Order of two Bloch levels at Y in a rectangular lattice with plane group p2mm

A particle in the infinite continuum has H = −∇² + V, with

V = 0.4 C₁ + 0.4 C₂
C₁ = cos y
C₂ = cos x cos y

The coordinates are the phases bᵢ·r of the cell's reciprocal basis, so ∇² = ∂x² + 1.5∂y², with energies in units of ħ²b₁²/2m. Reciprocal vectors G = (h, j) have integer entries, and |G|² = h² + 1.5j².

At Bloch vector k = (0, 1/2), sector A is even under (x, y) → (−x, y), and odd under (−x, −y). Sector B is even under (−x, y) and (x, −y). Bound their lowest levels, E_A and E_B, and Δ = E_B − E_A.

Bounds are rounded outwards (lower ones down, upper ones up). Percentages and bounds on Δ come from the printed numbers.

Term by term, V ≥ v = −(0.4×1 + 0.4×1) = −0.8.

Sector A has symmetrized waves of kinetic energy 0.375, 1.375, 3.375, …, of which six are needed.

function | kinetic energy t | mean square
f₁ = sin(y/2) | 0.375 | 1/2
f₂ = cos x sin(y/2) | 1.375 | 1/4
f₃ = sin(3y/2) | 3.375 | 1/2
f₄ = cos 2x sin(y/2) | 4.375 | 1/4
f₅ = cos x sin(3y/2) | 4.375 | 1/4
f₆ = cos 2x sin(3y/2) | 7.375 | 1/4

C₁f₁ = −(1/2) f₁ + (1/2) f₃
C₂f₁ = −(1/2) f₂ + (1/2) f₅
Vf₁ = −0.2 f₁ − 0.2 f₂ + 0.2 f₃ + 0.2 f₅
C₁f₂ = −(1/2) f₂ + (1/2) f₅
C₂f₂ = −(1/4) f₁ + (1/4) f₃ − (1/4) f₄ + (1/4) f₆
Vf₂ = −0.1 f₁ − 0.2 f₂ + 0.1 f₃ − 0.1 f₄ + 0.2 f₅ + 0.1 f₆

So f₁ has energy θ = 0.375 − 0.2 = 0.175, and squared couplings (after normalization) w₂ = 0.2²/2 = 0.02, w₃ = 0.2² = 0.04 and w₅ = 0.2²/2 = 0.02. Orthogonal to f₁ and f₂, H ≥ t + v ≥ 3.375 − 0.8 = 2.575. So E = 0.1274 is a lower bound if the Schur complement of H − E on f₁ and f₂ is nonnegative. Each other function lowers that by at most the product of its couplings over t + v − E, which leaves 1/2 × [[a, b], [b, c]], with
a = 0.0476 − 0.04/2.4476 − 0.02/3.4476 ≥ 0.02545
c = 0.5238 − 0.01/2.4476 − 0.025/3.4476 − 0.005/6.4476 ≥ 0.51168
|b| = |−0.1 − 0.02/2.4476 − 0.02/3.4476| ≤ 0.11398
As a > 0 and ac ≥ b², E_A ≥ 0.1274. From above, f₁ + u f₂ has energy (0.175 − 0.2 u + 0.5875 u²)/(1 + 0.5 u²), and u = 0.2 gives E_A ≤ 0.1554.

Sector B starts at t = 0.375, 1.375, 3.375, …, of which six are needed.

function | t | mean square
g₁ = cos(y/2) | 0.375 | 1/2
g₂ = cos x cos(y/2) | 1.375 | 1/4
g₃ = cos(3y/2) | 3.375 | 1/2
g₄ = cos 2x cos(y/2) | 4.375 | 1/4
g₅ = cos x cos(3y/2) | 4.375 | 1/4
g₆ = cos 2x cos(3y/2) | 7.375 | 1/4

C₁g₁ = (1/2) g₁ + (1/2) g₃
C₂g₁ = (1/2) g₂ + (1/2) g₅
Vg₁ = 0.2 g₁ + 0.2 g₂ + 0.2 g₃ + 0.2 g₅
C₁g₂ = (1/2) g₂ + (1/2) g₅
C₂g₂ = (1/4) g₁ + (1/4) g₃ + (1/4) g₄ + (1/4) g₆
Vg₂ = 0.1 g₁ + 0.2 g₂ + 0.1 g₃ + 0.1 g₄ + 0.2 g₅ + 0.1 g₆

Here θ = 0.375 + 0.2 = 0.575, and w₂ = 0.2²/2 = 0.02, w₃ = 0.2² = 0.04 and w₅ = 0.2²/2 = 0.02. Keeping g₁ and g₂, with E = 0.534 below 3.375 − 0.8:
a = 0.041 − 0.04/2.041 − 0.02/3.041 ≥ 0.0148
c = 0.5205 − 0.01/2.041 − 0.025/3.041 − 0.005/6.041 ≥ 0.5065
|b| = |0.1 − 0.02/2.041 − 0.02/3.041| ≤ 0.0837
As a > 0 and ac ≥ b², E_B ≥ 0.534. From above, g₁ + u g₂ has energy (0.575 + 0.2 u + 0.7875 u²)/(1 + 0.5 u²), and u = −0.2 gives E_B ≤ 0.556.

So far 0.3786 ≤ Δ ≤ 0.4286, which already puts A lower. Now let P project on a sector's n functions of least kinetic energy, listed above or not. Ritz's upper bound ignores the rest. Schur's lower bound keeps the couplings to them, but lowers V to −0.8 among them. Aronszajn's lowers W = V + 0.8 ≥ 0 to WP(PWP)⁻¹PW, and also bounds the second level, which Temple's inequality needs.

sector | n | Ritz (upper) | Schur | Aronszajn | Temple | (upper − best lower)/splitting | time
A | 1 | 0.175 | 0.109 | 0.115 | 0.004 | 15% | 4 ms
A | 3 | 0.1407 | 0.1322 | 0.1326 | 0.1124 | 2.0% | 3 ms
A | 8 | 0.133795 | 0.133759 | 0.133760 | 0.133470 | 0.0086% | 4 ms
A | 19 | 0.13376235 | 0.13376234 | 0.13376234 | 0.13376234 | 2.5×10⁻⁶% | 3 ms
B | 1 | 0.58 | 0.42 | 0.43 | −0.02 | 37% | 3 ms
B | 3 | 0.5441 | 0.5395 | 0.5395 | 0.5303 | 1.1% | 4 ms
B | 8 | 0.540428 | 0.540402 | 0.540402 | 0.540200 | 0.0064% | 3 ms
B | 19 | 0.54040461 | 0.54040460 | 0.54040460 | 0.54040460 | 2.5×10⁻⁶% | 3 ms

Hence 0.40664225 ≤ Δ ≤ 0.40664227, and A is lower. Among all the levels at this k (uncertified), E_A is band 1 and E_B is band 2.

First-order perturbation theory gives Δ = 0.4. Second order gives 0.175 − 0.02/1 − 0.04/3 − 0.02/4 ≈ 0.136667 for A, which is provably too high, by about 0.71% of |Δ|. For B it gives 0.575 − 0.02/1 − 0.04/3 − 0.02/4 ≈ 0.536667, which is provably too low, by about 0.92% of |Δ|.

Against E_B ≈ 0.54040461, at n = 8 the Ritz value, 0.54042800, is 0.00002339 too high and the Schur bound, 0.54040257, is 0.00000204 too low. The omitted part of the state has mean kinetic energy 10.4 and mean potential −0.02 (uncertified), where the bound assumes −0.8. Giving every omitted function the least of their kinetic energies, 10.375, makes the Schur bound 0.54040235, which multiplies its error by 1.1.